Thermal correlation of the spin-½ XYZ model on the chain of linked triangles at T = 10

The infinite chain of linked triangles has sites A, B and C in each cell (x). With a bare letter meaning cell 0, the bonds of type 1 are the translates of A–B, A–C and B–C; those of type 2 are the translates of A–C(−1). Each site has Pauli matrices X, Y, Z, and H is the sum of −XᵢXⱼ − 2 YᵢYⱼ − 4 ZᵢZⱼ over bonds of type 1 and −(1/2) XᵢXⱼ − YᵢYⱼ − 2 ZᵢZⱼ over bonds of type 2. Bound ⟨Z₁Z₂⟩, where spin 1 is on A and spin 2 is on B, in any equilibrium state at temperature T = 10 that has all of H's symmetries.

Bounds are rounded outwards (lower ones down, upper ones up), unless marked "about". Gaps come from the printed numbers.

In equilibrium no local operator a can lower the free energy, which gives the energy–entropy balance ⟨a†[H,a]⟩/T ≥ ⟨a†a⟩ ln(⟨a†a⟩/⟨aa†⟩). The right side is convex, and so at least its tangent (1 + t)⟨a†a⟩ − c⟨aa†⟩ whenever c ≥ eᵗ.

Number the nearby sites 3 = C, 4 = C(−1). Then [H, X₁] = 4iZ₁Y₂ − 8iY₁Z₂ + 4iZ₁Y₃ − 8iY₁Z₃ + 2iZ₁Y₄ − 4iY₁Z₄ and [H, Z₁] = 2iY₁X₂ − 4iX₁Y₂ + 2iY₁X₃ − 4iX₁Y₃ + iY₁X₄ − 2iX₁Y₄, and so on. Symmetry, with complex conjugation, reduces the averages needed below to m₁ = ⟨Z₁Z₂⟩, m₂ = ⟨X₁X₂⟩, m₃ = ⟨Y₁Y₂⟩, m₄ = ⟨Y₁Y₃⟩, m₅ = ⟨Z₁Z₃⟩, m₆ = ⟨X₁X₃⟩, m₇ = ⟨Y₁Y₄⟩, m₈ = ⟨Z₁Z₄⟩, m₉ = ⟨Z₂Z₄⟩, m₁₀ = ⟨X₁X₄⟩, m₁₁ = ⟨X₂X₄⟩ and m₁₂ = ⟨Y₂Y₄⟩. Each inequality is scaled to whole numbers.

For a lower bound:
a = −iY₂ − X₁Z₂ − iY₁ has ⟨a†a⟩ = 3 − 2m₁ + 2m₂ + 2m₃, ⟨aa†⟩ = 3 + 2m₁ − 2m₂ + 2m₃ and ⟨a†[H,a]⟩ = −12 + 12m₁ − 6m₂ − 8m₃ + 4m₄ + 16m₅ + 6m₆ + 2m₇ + 8m₈ − 8m₉ + m₁₀, and with t = 1/8, c = 17/15 gives −141 + 686m₁ − 614m₂ − 94m₃ + 48m₄ + 192m₅ + 72m₆ + 24m₇ + 96m₈ − 96m₉ + 12m₁₀ ≥ 0.
a = −iY₂ − iY₁ − Z₁X₂ has ⟨a†a⟩ = 3 − 2m₁ + 2m₂ + 2m₃, ⟨aa†⟩ = 3 + 2m₁ − 2m₂ + 2m₃ and ⟨a†[H,a]⟩ = −12 + 36m₁ − 4m₂ − 8m₃ + 4m₄ − 8m₅ + 4m₆ + 2m₇ + 4m₈ + 2m₁₀ + 2m₁₁, and with t = 1/8, c = 17/15 gives −141 + 974m₁ − 590m₂ − 94m₃ + 48m₄ − 96m₅ + 48m₆ + 24m₇ + 48m₈ + 24m₁₀ + 24m₁₁ ≥ 0.
a = X₂ + X₁ + iY₁Z₂ + iZ₁Y₂ has ⟨a†a⟩ = 4 − 4m₁ + 4m₂ + 4m₃, ⟨aa†⟩ = 4 + 4m₁ + 4m₂ − 4m₃ and ⟨a†[H,a]⟩ = −16 + 16m₁ − 8m₂ + 16m₄ + 8m₆ + 4m₇ + 8m₈ − 8m₉ + 2m₁₀ + 2m₁₁ + 4m₁₂, and with t = 1/4, c = 9/7 gives −51 + 411m₁ − 23m₂ − 355m₃ + 56m₄ + 28m₆ + 14m₇ + 28m₈ − 28m₉ + 7m₁₀ + 7m₁₁ + 14m₁₂ ≥ 0.
a = −iY₂ + X₁Z₂ + iY₁ − Z₁X₂ has ⟨a†a⟩ = 4 − 4m₁ − 4m₂ − 4m₃, ⟨aa†⟩ = 4 + 4m₁ + 4m₂ − 4m₃ and ⟨a†[H,a]⟩ = −40 + 40m₁ + 40m₂ + 40m₃ + 4m₇ + 8m₈ − 8m₉ + 2m₁₀ − 2m₁₁ − 4m₁₂, and with t = −1/4, c = 11/14 gives −135 + 355m₁ + 355m₂ + 135m₃ + 14m₇ + 28m₈ − 28m₉ + 7m₁₀ − 7m₁₁ − 14m₁₂ ≥ 0.
The positive operator (1 + Z₂Z₄)(1 − Z₁Z₄) gives 1 − m₁ − m₈ + m₉ ≥ 0.
Added with weights 4, 8, 5, 21, 1110, these make −3672 + 18936m₁ + 164m₂ − 68m₃ + 856m₄ + 812m₆ + 652m₇ + 386m₈ − 2m₉ + 422m₁₀ + 80m₁₁ − 224m₁₂ ≥ 0. As no m exceeds 1 in size, m₁ ≥ 1/3156, about 0.0003.

For an upper bound:
a = −iY₂ + Z₁X₂ has ⟨a†a⟩ = 2 + 2m₁, ⟨aa†⟩ = 2 − 2m₁ and ⟨a†[H,a]⟩ = 16 + 32m₁ + 6m₂ + 4m₄ + 16m₅ + 2m₆ + 2m₇ + m₁₀, and with t = 2, c = 15/2 gives 106 − 178m₁ + 6m₂ + 4m₄ + 16m₅ + 2m₆ + 2m₇ + m₁₀ ≥ 0.
The positive operator (1 − X₁X₃)(1 − Y₁Y₃) gives 1 − m₄ − m₅ − m₆ ≥ 0.
Added with weights 1, 1, these make 107 − 178m₁ + 6m₂ + 3m₄ + 15m₅ + m₆ + 2m₇ + m₁₀ ≥ 0. As no m exceeds 1 in size, m₁ ≤ 135/178, about 0.758.

Imposing this for every a on k connected sites, at 12 equally spaced t up to ±1.375, with stationarity and positive density matrices on k + 1 sites, is a semidefinite program. Gaps are relative to a 14-site cluster's uncertified 0.47.
k | shapes of k sites | unknown averages | m₁ ≥ | m₁ ≤ | gap | time
1 | 2 | 9 | −0.206 | 1.000 | 257% | 0.6 s
2 | 3 | 15 | 0.248 | 0.634 | 82% | 0.5 s
3 | 3 | 114 | 0.391 | 0.526 | 29% | 4 s

At k = 3, the range is [−0.900, 0.990] without the balance inequalities, [0.385, 0.986] with only the negative t, [0.265, 0.526] with only the positive t, and [0.378, 0.533] with four t up to ±1.125. Leaving out stationarity gives [0.389, 0.526]. At other temperatures, with the t spaced to suit, it is [0.104, 0.111] at T = 40, [0.208, 0.244] at T = 20, [0.619, 0.862] at T = 5 and [0.811, 0.982] at T = 5/2.